From DQ towards DQG, one inequality at a time: LiSiH₃, (6e, 6o)

The model geometry is C3v, with these bond lengths in Å: Li–Si 2.47; each Si–H 1.51. Angle: H1–Si–H2 102°. H is the Coulomb Hamiltonian of 6 electrons in the 6 natural orbitals of a ¹A′ CASSCF/cc-pVDZ solution, with 7 inner orbitals (6 a′, 1 a″) kept full. This finite model is defined by its integrals in double precision, and its lower bounds say nothing about the continuum.

Orbitals (Cs labels; main atomic weights):
1 (a′): σ(Si–H); H 1s 50%, Si 3p 29%
2 (a′): σ(Si–H1); Si 3p 40%, H1 1s 39%
3 (a″): σ(Si–H2, Si–H3); H2/H3 1s 58%, Si 3p 40%
4 (a′): σ*(Si–H); H 1s 46%, Si 3s 34%
5 (a′): σ*(Si–H1); Si 3p 54%, H1 1s 26%
6 (a″): σ*(Si–H2, Si–H3); Si 3p 54%, H2/H3 1s 39%

The determinant Φ with occupations |222000⟩ lies at −298.0987 hartree. E is H's lowest singlet eigenvalue, in millihartree (mEh) from there, and −E will be called the correlation energy. Starting from the DQ lower bound, how much does each short violated inequality of type G buy?

Energy bounds are rounded outwards (lower ones down, upper ones up). The gaps and percentages that follow come from the printed numbers.

⟨H⟩ is linear in the one- and two-electron density matrices (the moments), so its minimum under conditions that every state obeys is a lower bound, here certified in interval arithmetic. The minimizing moments are called the optimum. With annihilators a, occupations n = a†a and their total N, ⟨B†B⟩ ≥ 0 for any linear combination B of monomials aa (D), a†a† (Q) or a†a (G). The moments are spin-invariant, and obey the sum rules ⟨X(N − 6)⟩ = ⟨XS_z⟩ = 0 for X = 1 or a†a.

Full CI (95 ¹A′ functions) gives a state Ψ with the leading weights |222000⟩ 0.969, |112110⟩ 0.0043, |121101⟩ 0.0043, |202020⟩ 0.0036, |220002⟩ 0.0036, |211101⟩ 0.0024 and occupations 1.984, 1.977, 1.977, 0.024, 0.020, 0.020. Ψ proves E ≤ −41.822 and is numerically exact, so a lower bound's gap to that is its own slack. DQ gives E ≥ −64.4, a gap of 54% of the correlation energy, and DQG gives E ≥ −43.620 (4.3%, in 0.2 s). Each step below finds a few monomials that expose a violation in the last optimum, imposes the condition on all their combinations (a small block of its matrix), and minimizes again. Progress is given as a share of the way from DQ to DQG. Moments are uncertified, and those of the DQ optimum include the occupations 1.976, 1.976, 1.976, 0.024, 0.024, 0.024.

Step 1. The optimum violates G on orbitals 2 [σ(Si–H1)], 3 [σ(Si–H2, Si–H3)], 5 [σ*(Si–H1)] and 6 [σ*(Si–H2, Si–H3)]. Take B₁ = a†₆↑a₃↑ and B₂ = a†₂↑a₅↑.
rounded mean of | Ψ | DQ
B₁†B₁ = n₃↑(1−n₆↑) = n₃↑ − n₃↑n₆↑ | 0.984 | 0.976
B₂†B₂ = (1−n₂↑)n₅↑ = n₅↑ − n₂↑n₅↑ | 0.006 | 0.001
B₁†B₂ = a†₃↑a₆↑a†₂↑a₅↑ = a†₂↑a†₃↑a₆↑a₅↑ | 0.004 | 0.103
In the last column the cross term's size exceeds the Cauchy–Schwarz limit √(0.976×0.001) = 0.031. For B = B₁ − 6B₂, ⟨B†B⟩ = 0.976 + 36×0.001 − 12×0.103 = −0.224, against 1.152 in Ψ. Then E ≥ −64.2, up by 0.2, and 1.0% of the way.

Step 2. The optimum violates G on orbitals 4 [σ*(Si–H)] and 5 [σ*(Si–H1)]. Take B₁ = a†₅↑a₄↓ and B₂ = a†₄↑a₅↓.
rounded mean of | Ψ | after step 1
B₁†B₁ = n₄↓(1−n₅↑) = n₄↓ − n₄↓n₅↑ | 0.008 | −0.001
B₂†B₂ = (1−n₄↑)n₅↓ = n₅↓ − n₄↑n₅↓ | 0.006 | −0.001
B₁†B₂ = a†₄↓a₅↑a†₄↑a₅↓ = −a†₄↑a†₄↓a₅↓a₅↑ | −0.004 | −0.009
The last column's −0.001 for B₁ is already impossible, and the cross term makes it worse. For B = B₁ + B₂, ⟨B†B⟩ = −0.001 − 0.001 − 2×0.009 = −0.020, against 0.006 in Ψ. Then E ≥ −63.1, up by 1.1, and 6.3% of the way.

Step 3. The optimum violates G on orbitals 4 [σ*(Si–H)] and 6 [σ*(Si–H2, Si–H3)]. Take B₁ = a†₆↑a₄↓ and B₂ = a†₄↑a₆↓.
rounded mean of | Ψ | after step 2
B₁†B₁ = n₄↓(1−n₆↑) = n₄↓ − n₄↓n₆↑ | 0.008 | −0.001
B₂†B₂ = (1−n₄↑)n₆↓ = n₆↓ − n₄↑n₆↓ | 0.006 | −0.001
B₁†B₂ = a†₄↓a₆↑a†₄↑a₆↓ = −a†₄↑a†₄↓a₆↓a₆↑ | −0.004 | −0.009
The last column's −0.001 for B₁ is already impossible, and the cross term makes it worse. For B = B₁ + B₂, ⟨B†B⟩ = −0.001 − 0.001 − 2×0.009 = −0.020, against 0.006 in Ψ. Then E ≥ −62.5, up by 0.6, and 9.1% of the way.

Step 4. The optimum violates G on orbitals 3 [σ(Si–H2, Si–H3)] and 6 [σ*(Si–H2, Si–H3)]. Take B₁ = a†₆↓a₃↓ and B₂ = a†₃↑a₆↑.
rounded mean of | Ψ | after step 3
B₁†B₁ = n₃↓(1−n₆↓) = n₃↓ − n₃↓n₆↓ | 0.984 | 0.974
B₂†B₂ = (1−n₃↑)n₆↑ = n₆↑ − n₃↑n₆↑ | 0.006 | −0.001
B₁†B₂ = a†₃↓a₆↓a†₃↑a₆↑ = a†₃↑a†₃↓a₆↓a₆↑ | −0.060 | −0.106
The last column's −0.001 for B₂ is already impossible, and the cross term makes it worse. For B = B₁ + 6B₂, ⟨B†B⟩ = 0.974 − 36×0.001 − 12×0.106 = −0.334, against 0.480 in Ψ. Then E ≥ −62.1, up by 0.4, and 11% of the way.

Step 5. The optimum violates G on orbitals 2 [σ(Si–H1)], 3 [σ(Si–H2, Si–H3)], 5 [σ*(Si–H1)] and 6 [σ*(Si–H2, Si–H3)]. Take B₁ = a†₆↑a₃↑, B₂ = a†₅↓a₂↓ and B₃ = a†₂↑a₅↑.
rounded mean of | Ψ | after step 4
B₁†B₁ = n₃↑(1−n₆↑) = n₃↑ − n₃↑n₆↑ | 0.984 | 0.986
B₂†B₂ = n₂↓(1−n₅↓) = n₂↓ − n₂↓n₅↓ | 0.984 | 0.984
B₃†B₃ = (1−n₂↑)n₅↑ = n₅↑ − n₂↑n₅↑ | 0.006 | 0.009
B₁†B₂ = a†₃↑a₆↑a†₅↓a₂↓ = −a†₃↑a†₅↓a₆↑a₂↓ | −0.001 | −0.001
B₁†B₃ = a†₃↑a₆↑a†₂↑a₅↑ = a†₂↑a†₃↑a₆↑a₅↑ | 0.004 | 0.095
B₂†B₃ = a†₂↓a₅↓a†₂↑a₅↑ = a†₂↑a†₂↓a₅↓a₅↑ | −0.060 | −0.105
For B = B₁ − B₂ − 7B₃, the last column gives ⟨B†B⟩ = 0.986 + 0.984 + 49×0.009 + 2×0.001 − 14×0.095 − 14×0.105 = −0.387, against 1.368 in Ψ. Then E ≥ −60.9, up by 1.2, and 17% of the way.

Step 6. The optimum violates G on orbitals 4 [σ*(Si–H)] and 5 [σ*(Si–H1)]. Take B₁ = a†₄↑a₄↓ and B₂ = a†₅↑a₅↓.
rounded mean of | Ψ | after step 5
B₁†B₁ = (1−n₄↑)n₄↓ = n₄↓ − n₄↑n₄↓ | 0.007 | 0.001
B₂†B₂ = (1−n₅↑)n₅↓ = n₅↓ − n₅↑n₅↓ | 0.005 | 0.000
B₁†B₂ = a†₄↓a₄↑a†₅↑a₅↓ = a†₄↓a†₅↑a₅↓a₄↑ | −0.003 | −0.006
In the last column B₂ has a mean square of about zero, which by Cauchy–Schwarz leaves no room for such a cross term. For B = B₁ + B₂, ⟨B†B⟩ = 0.001 + 0.000 − 2×0.006 = −0.011, against 0.006 in Ψ. Then E ≥ −59.8, up by 1.1, and 22% of the way.

Step 7. The optimum violates G on orbitals 4 [σ*(Si–H)] and 6 [σ*(Si–H2, Si–H3)]. Take B₁ = a†₄↑a₄↓ and B₂ = a†₆↑a₆↓.
rounded mean of | Ψ | after step 6
B₁†B₁ = (1−n₄↑)n₄↓ = n₄↓ − n₄↑n₄↓ | 0.007 | 0.000
B₂†B₂ = (1−n₆↑)n₆↓ = n₆↓ − n₆↑n₆↓ | 0.005 | 0.000
B₁†B₂ = a†₄↓a₄↑a†₆↑a₆↓ = a†₄↓a†₆↑a₆↓a₄↑ | −0.003 | −0.005
In the last column B₁ has a mean square of about zero, which by Cauchy–Schwarz leaves no room for such a cross term. For B = B₁ + B₂, ⟨B†B⟩ = 0.000 + 0.000 − 2×0.005 = −0.010, against 0.006 in Ψ. Then E ≥ −59.1, up by 0.7, and 26% of the way.

Step 8. The optimum violates G on orbitals 1 [σ(Si–H)], 2 [σ(Si–H1)] and 3 [σ(Si–H2, Si–H3)]. Take B₁ = a†₃↑a₃↓ and B₂ = a†₁↑a₂↓.
rounded mean of | Ψ | after step 7
B₁†B₁ = (1−n₃↑)n₃↓ = n₃↓ − n₃↑n₃↓ | 0.005 | 0.000
B₂†B₂ = (1−n₁↑)n₂↓ = n₂↓ − n₁↑n₂↓ | 0.005 | −0.001
B₁†B₂ = a†₃↓a₃↑a†₁↑a₂↓ = a†₁↑a†₃↓a₃↑a₂↓ | −0.002 | −0.005
The last column's −0.001 for B₂ is already impossible, and the cross term makes it worse. For B = B₁ + B₂, ⟨B†B⟩ = 0.000 − 0.001 − 2×0.005 = −0.011, against 0.006 in Ψ. Then E ≥ −58.6, up by 0.5, and 28% of the way.

Step 9. The optimum violates G on orbitals 1 [σ(Si–H)], 2 [σ(Si–H1)] and 3 [σ(Si–H2, Si–H3)]. Take B₁ = a†₂↑a₃↓ and B₂ = a†₁↑a₃↓.
rounded mean of | Ψ | after step 8
B₁†B₁ = (1−n₂↑)n₃↓ = n₃↓ − n₂↑n₃↓ | 0.010 | 0.002
B₂†B₂ = (1−n₁↑)n₃↓ = n₃↓ − n₁↑n₃↓ | 0.005 | 0.000
B₁†B₂ = −n₃↓a†₁↑a₂↑ | −0.002 | −0.007
In the last column B₂ has a mean square of about zero, which by Cauchy–Schwarz leaves no room for such a cross term. For B = B₁ + B₂, ⟨B†B⟩ = 0.002 + 0.000 − 2×0.007 = −0.012, against 0.011 in Ψ. Then E ≥ −57.9, up by 0.7, and 31% of the way.

Step 10. The optimum violates G on orbitals 2 [σ(Si–H1)] and 3 [σ(Si–H2, Si–H3)]. Take B₁ = a†₂↑a₂↓ and B₂ = a†₃↑a₃↓.
rounded mean of | Ψ | after step 9
B₁†B₁ = (1−n₂↑)n₂↓ = n₂↓ − n₂↑n₂↓ | 0.005 | 0.002
B₂†B₂ = (1−n₃↑)n₃↓ = n₃↓ − n₃↑n₃↓ | 0.005 | 0.001
B₁†B₂ = a†₂↓a₂↑a†₃↑a₃↓ = a†₂↓a†₃↑a₃↓a₂↑ | −0.002 | −0.006
In the last column the cross term's size exceeds the Cauchy–Schwarz limit √(0.002×0.001) = 0.001. For B = B₁ + B₂, ⟨B†B⟩ = 0.002 + 0.001 − 2×0.006 = −0.009, against 0.006 in Ψ. Then E ≥ −57.2, up by 0.7, and 35% of the way.

Some later steps, taken in the same way:
step | type | the block's lowest eigenvalue | E ≥ | of the way | gap over −E
15 | G | −0.0048 | −55.9 | 41% | 34%
20 | G | −0.0034 | −54.1 | 50% | 29%
30 | G | −0.0020 | −51.7 | 61% | 24%
40 | G | −0.00082 | −51.2 | 64% | 22%

At step 10, withdrawing the block of step 1, 2, 3, 4, 5, 6, 7, 8, 9 or 10 would cost under 0.1, 1.7, 1.5, 0.1, 1.0, 1.1, 1.1, 1.0, 1.1 or 0.7 mEh. After step 40, the whole matrix still has an eigenvalue of −0.026 in G.